Stacking of close-packed layers, with V₂, V₃, V₅ and V₆

An infinite stack of close-packed layers has each layer in position A, B or C, unlike the one below. Let δₖ be 1 if layers i − k and i have the same position, and 0 otherwise. The energy is the sum over i of w = V₂δ₂ + V₃δ₃ + V₅δ₅ + V₆δ₆. Bound the least energy per layer, E₀, over all sequences, for (V₂, V₃, V₅, V₆) = (−4, −5, 2, 3), (1, 2, 2, 2) and (4, 3, 2, 2).

Call a layer h if its two neighbours have the same position, and c otherwise. Then δ₂ = 1 after h, δ₃ = 1 after cc, δ₅ = 1 after ccch, cchh, chhc, hccc or hhcc and δ₆ = 1 after ccccc, cchcc, chcch, chchh, chhhc, hcchc, hchch, hchhh, hhchc, hhhch or hhhhh. A sequence is a walk v → v′ on 16 states, the last four symbols, and w(x) is the cost of appending x. For any function u, u(v′) − u(v) telescopes, so E₀ ≥ min [w + u(v′) − u(v)] over all steps. Any cycle's mean cost is an upper bound, and the best u reaches the minimum mean cycle.

For (−4, −5, 2, 3), no step is cheaper than appending c to hccc, so E₀ ≥ −5. Howard's policy iteration chooses one step p from each state, at first the cheapest. It keeps the best cycle, reroutes the states that miss it, and solves u(v) = w − (cycle mean) + u(v′) along p. The next round takes the steps of least w + u(v′). The table gives each round's p, after rerouting, and its u.

v | w(c) | w(h) | p₁ | u₁ | p₂ | u₂ | p₃ | u₃ | p₄ | u₄
cccc | −2 | −2 | c | 0 | h | 5/3 | h | 5/3 | h | 0
ccch | 0 | −2 | c | −5 | h | 5/6 | h | 5/6 | h | −7/8
cchc | −2 | −4 | h | −7 | h | 13/6 | h | −7/6 | h | −21/8
cchh | 2 | −4 | h | −7 | h | 0 | h | 0 | h | −7/4
chcc | −3 | −1 | c | −4 | h | 8/3 | c | −2/3 | c | −9/4
chch | 0 | −1 | c | −5 | c | 10/3 | c | 0 | c | −3/2
chhc | −3 | −4 | c | −5 | h | 2/3 | c | −1/2 | c | −19/8
chhh | 3 | −4 | h | −5 | h | 7/6 | h | 7/6 | h | −5/8
hccc | −5 | −2 | c | −3 | h | 5/3 | c | −1/2 | c | −17/8
hcch | 3 | −2 | h | −7 | h | 5/6 | h | 5/6 | h | −7/8
hchc | −5 | −1 | c | −7 | c | 1/2 | c | −17/6 | c | −35/8
hchh | 2 | −1 | h | −4 | h | 3 | h | 3 | h | 5/4
hhcc | −3 | −4 | c | −4 | h | −1/3 | h | −1/3 | c | −9/4
hhch | 3 | −4 | h | −6 | h | 11/6 | h | 11/6 | h | 1/8
hhhc | −3 | −1 | c | −5 | c | −1/2 | c | −1/2 | c | −19/8
hhhh | 0 | −1 | c | −3 | c | 7/3 | c | 7/3 | c | 1/2

Gaps are relative to the full range of the energy per layer, from the minimum to the maximum mean cycle, 77/24.
Round 1: repeating (c) = 3C gives E₀ ≤ −2. A worst step, cccc → ccch, gives E₀ ≥ −2 − 5 = −7, a gap of 156%.
Round 2: repeating (hhcchh) = 18R gives E₀ ≤ −17/6. The worst step, hccc → cccc, gives E₀ ≥ −5 + 5/3 − 5/3 = −5, a gap of 68%.
Round 3: repeating (hhcchh) = 18R gives E₀ ≤ −17/6. The worst step, hhcc → hccc, gives E₀ ≥ −3 − 1/2 + 1/3 = −19/6, a gap of 10%.
Round 4: repeating (hhhhcccc) = 24R gives E₀ ≤ −23/8. Take u = u₄. Then no excess Δ = w + u(v′) − u(v) + 23/8 is negative:

v | u | Δ(c) | Δ(h)
cccc | 0 | 7/8 | 0
ccch | −7/8 | 9/8 | 0
cchc | −21/8 | 5/4 | 0
cchh | −7/4 | 17/4 | 0
chcc | −9/4 | 0 | 13/4
chch | −3/2 | 0 | 37/8
chhc | −19/8 | 0 | 11/8
chhh | −5/8 | 33/8 | 0
hccc | −17/8 | 0 | 17/8
hcch | −7/8 | 33/8 | 0
hchc | −35/8 | 0 | 19/4
hchh | 5/4 | 5/4 | 0
hhcc | −9/4 | 0 | 1/4
hhch | 1/8 | 11/8 | 0
hhhc | −19/8 | 0 | 35/8
hhhh | 1/2 | 0 | 15/8

Δ vanishes along hhhh → hhhc → hhcc → hccc → cccc → ccch → cchh → chhh → hhhh, which repeats (cccchhhh), the polytype 24R with layers ABCABCBCBCABCACACABCABAB, so E₀ = (4V₂ + 3V₃ + 4V₅)/8 = −23/8. No other cycle ties. A cheapest fault, …(cccchhhh) cchhhh (cccchhhh)…, pays 1/4 on hhcc → hcch. Now vary V₅ alone. As E₀ is concave, certificates at the crossings and limits (not shown) prove the whole table.

a ground state | E₀ | range
(ccchh) = 5H | (5V₅ − 18)/5 | V₅ ≤ −7/5
(cccchh) = 18R | (5V₅ − 23)/6 | −7/5 ≤ V₅ ≤ −1/8
(cccchhhh) = 24R | (4V₅ − 31)/8 | −1/8 ≤ V₅ ≤ 9/4
(cchhhh) = 18R | (2V₅ − 21)/6 | 9/4 ≤ V₅ ≤ 9/2
(c) = 3C | −2 | V₅ ≥ 9/2

For (1, 2, 2, 2), no step is cheaper than appending c to ccch, so E₀ ≥ 0.

v | w(c) | w(h) | p₁ | u₁ | p₂ | u₂
cccc | 4 | 3 | h | 10/3 | h | 7/3
ccch | 0 | 3 | h | 5/3 | c | 2/3
cchc | 4 | 1 | h | 7/3 | h | 2
cchh | 2 | 1 | h | 0 | h | 0
chcc | 4 | 3 | h | 10/3 | h | 10/3
chch | 0 | 3 | c | 8/3 | h | 7/3
chhc | 4 | 1 | h | 0 | h | 0
chhh | 2 | 1 | h | 1/3 | h | 1/3
hccc | 2 | 3 | c | 4 | h | 7/3
hcch | 2 | 3 | h | 5/3 | h | 5/3
hchc | 2 | 3 | c | 4 | c | 4
hchh | 2 | 3 | c | 2/3 | c | 2/3
hhcc | 4 | 1 | h | 4/3 | h | 4/3
hhch | 2 | 1 | h | 1/3 | h | 1/3
hhhc | 4 | 3 | h | 2 | h | 2
hhhh | 0 | 3 | c | 2/3 | c | 2/3

Gaps are relative to the full range, 8/3.
Round 1: repeating (hhc) = 9R gives E₀ ≤ 4/3. A worst step, ccch → cchc, gives E₀ ≥ 7/3 − 5/3 = 2/3, a gap of 25%.
Round 2: repeating (hhc) = 9R gives E₀ ≤ 4/3. Take u = u₂. Then no excess Δ = w + u(v′) − u(v) − 4/3 is negative:

v | u | Δ(c) | Δ(h)
cccc | 7/3 | 8/3 | 0
ccch | 2/3 | 0 | 1
cchc | 2 | 4 | 0
cchh | 0 | 2/3 | 0
chcc | 10/3 | 5/3 | 0
chch | 7/3 | 1/3 | 0
chhc | 0 | 4 | 0
chhh | 1/3 | 7/3 | 0
hccc | 7/3 | 2/3 | 0
hcch | 5/3 | 1 | 0
hchc | 4 | 0 | 0
hchh | 2/3 | 0 | 4/3
hhcc | 4/3 | 11/3 | 0
hhch | 1/3 | 13/3 | 0
hhhc | 2 | 2 | 0
hhhh | 2/3 | 0 | 5/3

Δ vanishes along hchh → chhc → hhch → hchh, which repeats (chh), the polytype 9R with layers ABCBCACAB, so E₀ = (2V₂ + V₅)/3 = 4/3. No other cycle ties. A cheapest fault, …(chh) hhchh (chh)…, pays 4/3 on hchh → chhh. Now vary V₅ alone.

a ground state | E₀ | range
(ccchh) = 5H | (6 + 5V₅)/5 | V₅ ≤ −4/5
(chh) = 9R | (2 + V₅)/3 | −4/5 ≤ V₅ ≤ 5/2
(ch) = 4H | 3/2 | V₅ ≥ 5/2

For (4, 3, 2, 2), no step is cheaper than appending c to ccch, so E₀ ≥ 0.

v | w(c) | w(h) | p₁ | u₁ | p₂ | u₂ | p₃ | u₃
cccc | 5 | 6 | c | 0 | h | −7/4 | h | 0
ccch | 0 | 6 | c | −15 | c | −31/8 | c | −3
cchc | 5 | 4 | h | −10 | h | 0 | h | 0
cchh | 2 | 4 | c | −11 | h | −17/4 | h | 1
chcc | 5 | 6 | c | −2 | h | 1/4 | c | 2
chch | 0 | 6 | c | −9 | h | −1/8 | c | −1
chhc | 5 | 4 | h | −8 | c | −5/8 | h | 2
chhh | 2 | 4 | c | −17 | h | −35/8 | h | 0
hccc | 3 | 6 | c | −2 | h | −7/4 | c | 0
hcch | 2 | 6 | c | −13 | c | −15/8 | c | −1
hchc | 3 | 6 | c | −4 | h | 2 | c | 2
hchh | 2 | 6 | c | −11 | h | −9/4 | c | 1
hhcc | 5 | 4 | h | −14 | h | −7/4 | h | 0
hhch | 2 | 4 | c | −7 | h | −17/8 | c | 1
hhhc | 5 | 6 | c | −14 | c | −5/8 | c | 2
hhhh | 0 | 6 | c | −19 | c | −9/2 | c | −1

Gaps are relative to the full range, 3.
Round 1: repeating (c) = 3C gives E₀ ≤ 5. The worst step, cccc → ccch, gives E₀ ≥ 6 − 15 = −9, a gap of 467%.
Round 2: repeating (hhhhcchc) = 16H gives E₀ ≤ 31/8. The worst step, hchc → chcc, gives E₀ ≥ 3 + 1/4 − 2 = 5/4, a gap of 88%.
Round 3: repeating (hchcccc) = 7H gives E₀ ≤ 3. Take u = u₃. Then no excess Δ = w + u(v′) − u(v) − 3 is negative:

v | u | Δ(c) | Δ(h)
cccc | 0 | 2 | 0
ccch | −3 | 0 | 7
cchc | 0 | 4 | 0
cchh | 1 | 0 | 0
chcc | 2 | 0 | 0
chch | −1 | 0 | 5
chhc | 2 | 0 | 0
chhh | 0 | 1 | 0
hccc | 0 | 0 | 0
hcch | −1 | 0 | 5
hchc | 2 | 0 | 0
hchh | 1 | 0 | 2
hhcc | 0 | 2 | 0
hhch | 1 | 0 | 1
hhhc | 2 | 0 | 2
hhhh | −1 | 0 | 3

Δ vanishes along chch → hchc → chch, which repeats (ch), the polytype 4H with layers ABCB, so E₀ = (V₂ + V₆)/2 = 3. Other cycles, such as (cchch) = 15R, (ccchch) = 18R and (cccchch) = 7H, have no excess either. In all, 11 steps on 8 states lie on such cycles. The largest eigenvalue of their adjacency matrix is the root 1.3706 of x⁷ − x⁵ − x² − x − 1, whose logarithm, 0.315, is the residual entropy per layer. Now vary V₃ alone.

a ground state | E₀ | range
(c) = 3C | 2 + V₃ | V₃ ≤ −1/2
(cccchch) = 7H | (12 + 3V₃)/7 | −1/2 ≤ V₃ ≤ 3
(ch) = 4H | 3 | V₃ ≥ 3